Density-matrix bounds for H₃SiSH as the orbital space grows

The model geometry is Cs, with these bond lengths in Å: Si–S 2.15; Si–H1, Si–H3 1.49; Si–H2 1.49; S–H4 1.35. Angles: H2–Si–S 105°, H1–Si–S 112°, H4–S–Si 96°. Dihedrals: H1–Si–S–H4 61°, H2–Si–S–H4 180°. H(M) is the Coulomb Hamiltonian of 10 electrons in the 5 highest filled orbitals of restricted Hartree–Fock/def2-SVP and the first M − 5 of their MP2 natural virtual orbitals, with 12 inner orbitals (10 a′, 2 a″) kept full. This finite model is defined by its integrals in double precision, and its lower bounds say nothing about the continuum.

Orbitals (Cs labels; main atomic weights; outer means beyond the valence shells):
1 (a′): σ(S–H4); S 3p 44%, H4 1s 21%, Si 3p 16%
2 (a″): σ(Si–H1, Si–H3); H1/H3 1s 51%, Si 3p 41%
3 (a′): σ(Si–H2); H2 1s 41%, Si 3p 34%
4 (a′): σ(Si–S); S 3p 67%, Si 3p 15%
5 (a″): S 3p
6 (a′): σ*(Si–S, S–H4); S 3p 38%, H4 1s 26%, non-valence 17%
7 (a′), 8 (a″), 9 (a′): partly outer
10 (a″): outer S d
11 (a′): σ*(Si–H); Si 3s 33%, H1/H3 1s 25%, H2 1s 17%, non-valence 13%

E(M) is its lowest singlet eigenvalue, in millihartree (mEh) from the Hartree–Fock determinant Φ, at −688.5938 hartree. How tight are the lower bounds at M = 6, 8, 9, 10 and 11, and does a bound for one space hold in the next?

Energy bounds are rounded outwards (lower ones down, upper ones up), and the tabulated MP2, CCSD and CCSD(T) energies towards E. The gaps and percentages that follow come from the printed numbers, and are rounded up where marked ≤.

⟨H⟩ is linear in the one- and two-electron density matrices (the moments), so its minimum under conditions that every state obeys is a lower bound, here certified in interval arithmetic. The minimizing moments are called the optimum. With annihilators a, occupations n = a†a and their total N, ⟨B†B⟩ ≥ 0 for any linear combination B of monomials aa (D), a†a† (Q) or a†a (G). For aaa (T1) or a†aa (T2), the three-electron terms cancel in ⟨B†B + BB†⟩ ≥ 0. The moments are spin-invariant, and obey the sum rules ⟨X(N − 10)⟩ = ⟨XS_z⟩ = 0 for X = 1 or a†a.

The MP2 occupations of orbitals 6 to 11 are 0.020, 0.015, 0.015, 0.012, 0.0095, 0.0075. Full CI gives the trial states Ψ, which are numerically exact.
M | determinants | totally symmetric singlet functions | distinct moments | E ≤
6 | C(6,5)² = 36 | 13 | 204 | −10.2772
8 | C(8,5)² = 3,136 | 606 | 583 | −38.4080
9 | C(9,5)² = 15,876 | 2,688 | 918 | −51.8040
10 | C(10,5)² = 63,504 | 9,772 | 1,358 | −69.13
11 | C(11,5)² = 213,444 | 30,632 | 1,969 | −77.22

Lower bounds, each with its gap over the correlation energy −E(M) and its seconds (– was not run):
M | DQ | DQG | DQG+T1 | DQG+T1+T2
6 | −10.2773 (≤ 0.00098%, 0.08) | −10.2773 (≤ 0.00098%, 0.2) | −10.2773 (≤ 0.00098%, 0.3) | −10.2773 (≤ 0.00098%, 1)
8 | −144.9 (277%, 0.4) | −44.32 (15%, 0.6) | −39.538 (2.9%, 1.5) | −38.4695 (0.16%, 7.7)
9 | −265 (412%, 1) | −63.04 (22%, 1.6) | −54.95 (6.1%, 3.8) | −51.9601 (0.30%, 29)
10 | −401 (480%, 1.7) | −82.01 (19%, 2.2) | −74.59 (7.9%, 6.7) | –
11 | −494 (540%, 5.0) | −97.11 (26%, 7.0) | −85.40 (11%, 18) | –
At M = 6 there are only two holes, for which Q is exact.

At M = 8 (moments are uncertified), the DQG optimum violates T1, for example on orbitals 5 [S 3p] and 7, 8 [partly outer]. For B = a₈↑a₇↑a₅↑ (braces are anticommutators), {B†, B} = n₅↑n₇↑n₈↑ + (1−n₅↑)(1−n₇↑)(1−n₈↑) = 1 − n₅↑ − n₇↑ − n₈↑ + n₅↑n₇↑ + n₅↑n₈↑ + n₇↑n₈↑ has the mean 0.0005 in Ψ, but −0.0018 in that optimum. Alone, this inequality gives E ≥ −44.09, closing 3.9% of the gap.

At M = 8, the DQG optimum violates T2, for example on orbitals 4 [σ(Si–S)], 5 [S 3p] and 7, 8 [partly outer]. Take B₁ = a†₇↓a₈↑a₇↑ and B₂ = a†₄↓a₇↑a₅↑.
rounded mean of | Ψ | DQG
{B₁†, B₁} = n₇↑(1−n₇↓)n₈↑ + (1−n₇↑)n₇↓(1−n₈↑) = n₇↓ − n₇↑n₇↓ + n₇↑n₈↑ − n₇↓n₈↑ | 0.0047 | 0.0044
{B₂†, B₂} = (1−n₄↓)n₅↑n₇↑ + n₄↓(1−n₅↑)(1−n₇↑) | 0.0044 | 0.0009
{B₁†, B₂} = −[n₇↑ + (1−n₇↑)]a†₄↓a†₈↑a₇↓a₅↑ = −a†₄↓a†₈↑a₇↓a₅↑ | 0.0035 | 0.0041
In the last column the cross term's size exceeds the Cauchy–Schwarz limit √(0.0044×0.0009) = 0.0020. For B = B₁ − B₂, ⟨B†B + BB†⟩ = 0.0044 + 0.0009 − 2×0.0041 = −0.0029, against 0.0021 in Ψ. Alone, this 2×2 block gives E ≥ −43.97, closing 5.9% of the gap.

At M = 9, the DQG optimum violates T2, for example on orbitals 1 [σ(S–H4)], 5 [S 3p] and 7, 8, 9 [partly outer]. Take B₁ = a†₉↑a₈↑a₇↑ and B₂ = a†₁↑a₇↑a₅↑.
rounded mean of | Ψ | DQG
{B₁†, B₁} = n₇↑n₈↑(1−n₉↑) + (1−n₇↑)(1−n₈↑)n₉↑ = n₉↑ + n₇↑n₈↑ − n₇↑n₉↑ − n₈↑n₉↑ | 0.0066 | 0.0036
{B₂†, B₂} = (1−n₁↑)n₅↑n₇↑ + n₁↑(1−n₅↑)(1−n₇↑) | 0.0059 | 0.0030
{B₁†, B₂} = −[n₇↑ + (1−n₇↑)]a†₁↑a†₈↑a₉↑a₅↑ = −a†₁↑a†₈↑a₉↑a₅↑ | 0.0024 | 0.0039
In the last column the cross term's size exceeds the Cauchy–Schwarz limit √(0.0036×0.0030) = 0.0033. For B = B₁ − B₂, ⟨B†B + BB†⟩ = 0.0036 + 0.0030 − 2×0.0039 = −0.0012, against 0.0077 in Ψ. Alone, this 2×2 block gains next to nothing.

At M = 10, the DQG optimum violates T1, for example on orbitals 2 [σ(Si–H1, Si–H3)], 4 [σ(Si–S)], 5 [S 3p] and 7, 8 [partly outer]. Take B₁ = a₇↑a₄↑a₂↑ and B₂ = a₈↑a₅↑a₂↑.
rounded mean of | Ψ | DQG
{B₁†, B₁} = n₂↑n₄↑n₇↑ + (1−n₂↑)(1−n₄↑)(1−n₇↑) = 1 − n₂↑ − n₄↑ − n₇↑ + n₂↑n₄↑ + n₂↑n₇↑ + n₄↑n₇↑ | 0.0054 | 0.0058
{B₂†, B₂} = n₂↑n₅↑n₈↑ + (1−n₂↑)(1−n₅↑)(1−n₈↑) | 0.0021 | 0.0004
{B₁†, B₂} = [n₂↑ + (1−n₂↑)]a†₄↑a†₇↑a₈↑a₅↑ = a†₄↑a†₇↑a₈↑a₅↑ | 0.0023 | 0.0026
In the last column the cross term's size exceeds the Cauchy–Schwarz limit √(0.0058×0.0004) = 0.0015. For B = B₁ − 2B₂, ⟨B†B + BB†⟩ = 0.0058 + 4×0.0004 − 4×0.0026 = −0.0030, against 0.0046 in Ψ. Alone, this 2×2 block gains next to nothing.

The best bounds enclose the fall in E at each step. The last two columns name the first trial state that lies below the smaller space's lower bound.
step | at least | at most | undercuts DQG | undercuts DQ
6 → 8 | −10.2773 − (−38.4080) = 28.1307 | −10.2772 − (−38.4695) = 28.1923 | M = 8 | M = 8
8 → 9 | −38.4695 − (−51.8040) = 13.3345 | −38.4080 − (−51.9601) = 13.5521 | M = 9 | none here
9 → 10 | −51.9601 − (−69.13) = 17.1699 | −51.8040 − (−74.59) = 22.786 | M = 10 | none here
10 → 11 | −74.59 − (−77.22) = 2.63 | −69.13 − (−85.40) = 16.27 | none here | none here
So a bound does not carry over: the best one for M = 6, 8, 9 or 10 is provably false in the next space.

Floating-point approximations, and the side of E(M) on which the bounds put them:
M | MP2 | CCSD | CCSD(T)
6 | −6.8 above | −10.2772 undecided | −10.2772 undecided
8 | −28.9 above | −38.304 above | −38.366 above
9 | −41.5 above | −51.59 above | −51.719 above
10 | −58.5 above | −68.79 above | −68.99 above
11 | −64.4 above | −76.78 above | −77.06 above
With all 39 virtual orbitals, MP2 gives −151.8.